Delsarte–Yudin bounds for 79 particles on the sphere S² with the Riesz repulsion 1/r⁵

N = 79 classical particles lie on the unit sphere in ℝ³, and r is the chord between two. The energy E sums 1/r⁵ over all 3081 pairs, and E₀ is its minimum.

Bounds are rounded outwards (lower ones down, upper ones up). Gaps come from the printed bounds, and shares of the gap are rounded so that they add up.

With t = x·y = 1 − r²/2, a pair has f(t) = 1/(2 − 2t)^(5/2). The zonal polynomials of S² are P₁ = t, P₂ = (3t² − 1)/2, P₃ = (5t³ − 3t)/2, P₄ = (35t⁴ − 30t² + 3)/8, P₅ = (63t⁵ − 70t³ + 15t)/8, P₆ = (231t⁶ − 315t⁴ + 105t² − 5)/16, … By the addition theorem, each structure factor S_k = 1 + (2/79) Σ_pairs P_k(t) is a sum of squares. For h = Σ c_k P_k,
E = 3120.5 c₀ − 39.5 h(1) + Σ_pairs (f − h) + 39.5 Σ_(k≥1) c_k S_k,
so E₀ ≥ 3120.5 c₀ − 39.5 h(1) if h ≤ f and c₁, c₂, … ≥ 0.

Where should h touch f? The uniform moments are ⟨t^j⟩ = 0, 1/3, 0, 1/5, 0, 1/7, 0, 1/9, 0, … If S₁ to S_m vanished, a particle's 78 partners would have Σ t^j = 79⟨t^j⟩ − 1 = −1, 76/3, −1, 74/5, −1, 72/7, −1, 70/9, −1, … up to j = m. Rule m, the Gauss or Radau quadrature for these sums, puts w partners at each root t of a polynomial. As f's derivatives are nonnegative, its Hermite interpolant there is an h ≤ f. Each has c_k ≥ 0, and proves E₀ ≥ 39.5 Σ w f. The last column is the rule's own 1 + Σ w P_(m+1)(t), which no real configuration can make negative. The table skips some m, and its entries are calculated from the unrounded t and w.
m | polynomial | t (w) | f(t) | lower bound | S_(m+1)
1 | 78t + 1 | −0.013 (78) | 0.1712 | 527 | −38
2 | (t + 1)(231t − 73) | −1 (19.49), 0.316 (58.51) | 0.03125, 0.4569 | 1079 | −42
3 | 225t² + 6t − 73 | −0.583 (38.96), 0.556 (39.04) | 0.05606, 1.349 | 2166 | −29
4 | (t + 1)(365t² − 134t − 73) | −1 (8.65), −0.300 (39.92), 0.667 (29.42) | 0.03125, 0.09177, 2.762 | 3365 | −30
5 | 350t³ + 15t² − 204t − 3 | −0.778 (21.62), −0.015 (34.6), 0.750 (21.78) | 0.04194, 0.1704, 5.644 | 5123 | −23
7 | 2205t⁴ + 140t³ − 1830t² − 60t + 177 | −0.863 (13.51), −0.351 (25.33), 0.318 (25.36), 0.833 (13.8) | 0.03729, 0.08332, 0.4601, 15.53 | 9029 | −20
11 | 9933t⁶ + 1386t⁵ − 12915t⁴ − 1260t³ + 4095t² + 210t − 185 | −0.934 (6.59), −0.670 (13.87), −0.259 (18.01), 0.207 (18.05), 0.621 (14.07), 0.896 (7.41) | 0.03397, 0.04903, 0.09946, 0.3154, 1.998, 50.60 | 16260 | −13
14 | degree 8 | −1 (1.16), −0.894 (6.87), …, 0.395 (13.44), 0.699 (10.33), 0.908 (6.05) | 0.03125, 0.03579, …, 0.6200, 3.547, 68.66 | 18387 | −5.6
15 | degree 8 | −0.966 (3.48), −0.822 (7.73), …, 0.415 (12.67), 0.705 (9.95), 0.909 (5.97) | 0.03264, 0.03943, …, 0.6766, 3.735, 69.91 | 18499 | 2.2
At m = 16, the rule has a root outside (−1, 1). Rule 15 has S₁₇ = 17, S₁₈ = −1.1, S₁₉ = −6.7, S₂₀ = 1.7, S₂₁ = −1.3.

For an explicit h of degree 5, round the nodes to −0.8, −0.8, 0, 0, 0.7, 0.7 (doubled where h is tangent). Calculated unrounded and shown to 4 decimals, f's divided differences are
order 0: 0.0407, 0.0407, 0.1768, 0.1768, 3.5861, 3.5861
order 1: 0.0565, 0.1701, 0.4419, 4.8705, 29.8841
order 2: 0.1421, 0.3398, 6.3264, 35.7338
order 3: 0.2471, 3.9911, 42.0105
order 4: 2.496, 25.3463
order 5: 15.2335
h = 0.0407 + 0.0565(t + 0.8) + 0.1421(t + 0.8)² + 0.2471(t + 0.8)²t + 2.496(t + 0.8)²t² + 15.2335(t + 0.8)²t²(t − 0.7)
= 0.1768 + 0.4419t − 4.6897t² − 3.0714t³ + 16.2062t⁴ + 15.2335t⁵
= 1.8548 + 5.1278 P₁ + 6.1342 P₂ + 5.5419 P₃ + 3.7043 P₄ + 1.9344 P₅.
Here f − h = (t + 0.8)²t²(t − 0.7)² f⁽⁶⁾(ξ)/720 ≥ 0, h(1) = 24.297 and E₀ ≥ 4828.

Rule 15 violates S₁₈ ≥ 0. Linear programs go further, with h ≤ f proved in interval arithmetic.
degree | k > 15 held at S_k ≈ 0 | nearest shells t (w) with w ≥ 0.01, uncertified | lower bound | next S_k ≤ −0.002 (k ≤ 40) | seconds
18 | 18 | 0.416 (12.66), 0.705 (9.94), 0.909 (5.97) | 18500 | S₁₉ = −7.7 | 0.2
19 | 18, 19 | 0.422 (12.33), 0.706 (9.86), 0.909 (5.95) | 18516 | S₂₀ = −5.1 | 0.2
20 | 18, 19, 20 | 0.428 (11.89), 0.707 (9.77), 0.909 (5.94) | 18529 | S₂₁ = −9.0 | 0.2
21 | 18, 19, 20, 21 | 0.449 (10.09), 0.709 (9.57), 0.909 (5.92) | 18551 | S₂₂ = −7.8 | 0.4
40 | 18, 19, 20, 21, 22, 23, 24, 25, 26, 27, 30, 31, 35, 36, 37, 38, 39 | 0.656 (5.44), 0.739 (5.31), 0.91 (5.8) | 18652 | – | 0.5

The best of 1000 numerical descents has, numerically, the point group Cs and 45 kinds of site, with t from −1 to 0.922. Its verified energy gives 18652 ≤ E₀ ≤ 19056. Relative to the upper bound, the gap is 97% at degree 1, 94% at 2, 89% at 3, 82% at 4, 73% at 5, 53% at 7, 15% at 11, 3.5% at 14, 2.9% at 15, 2.9% at 18, 2.8% at 19, 2.8% at 20, 2.7% at 21 and 2.1% at 40.

Of the remaining gap of 404, Σ (f − h) supplies 55.8% (all shares are uncertified, and from unrounded values). Here the trial's pairs are assigned to the relaxed optimum's nearest shell in t, for the first 7 of 17:
r | partners, relaxed | partners, trial | share of gap
0.425 | 5.80 | 5.87 | 52.1%
0.723 | 5.31 | 5.37 | 2.7%
0.830 | 5.44 | 5.59 | 0.5%
1.071 | 9.27 | 9.37 | 0.3%
1.195 | 4.77 | 4.61 | under 0.1%
1.330 | 1.86 | 2.68 | under 0.1%
1.386 | 9.38 | 7.87 | under 0.1%
The S_k supply 44.2%, with 23.7% from those that the next table leaves out. Forbidding P_k at degree 40 adds the last column to the relative gap. A 0 means zero within the solvers' tolerance.
k | c_k | relaxed S_k | trial S_k | share of gap | loss
1 | 42.6 | 0 | 7.2×10⁻⁶ | under 0.1% | 97%
2 | 64.2 | 0 | 0.00010 | 0.1% | 94%
12 | 13.9 | 0 | 0.032 | 4.4% | 11%
13 | 7.47 | 0 | 0.050 | 3.6% | 6.0%
14 | 3.23 | 0 | 0.047 | 1.5% | 2.3%
15 | 0.903 | 0 | 0.49 | 4.4% | 0.44%
16 | 0 | 7.9 | 9.3 | 0% | 0
17 | 0 | 6.1 | 1.7 | 0% | 0
18 | 0.427 | 0 | 1.5 | 6.5% | 0.23%

No slack term can exceed the gap, so a ground state has every r ≥ 0.26 (by interval bounds on the last f − h; the trial's least is 0.394) and S₁ ≤ 404/(39.5c₁) ≤ 0.25, or |Σx| ≤ 4.5.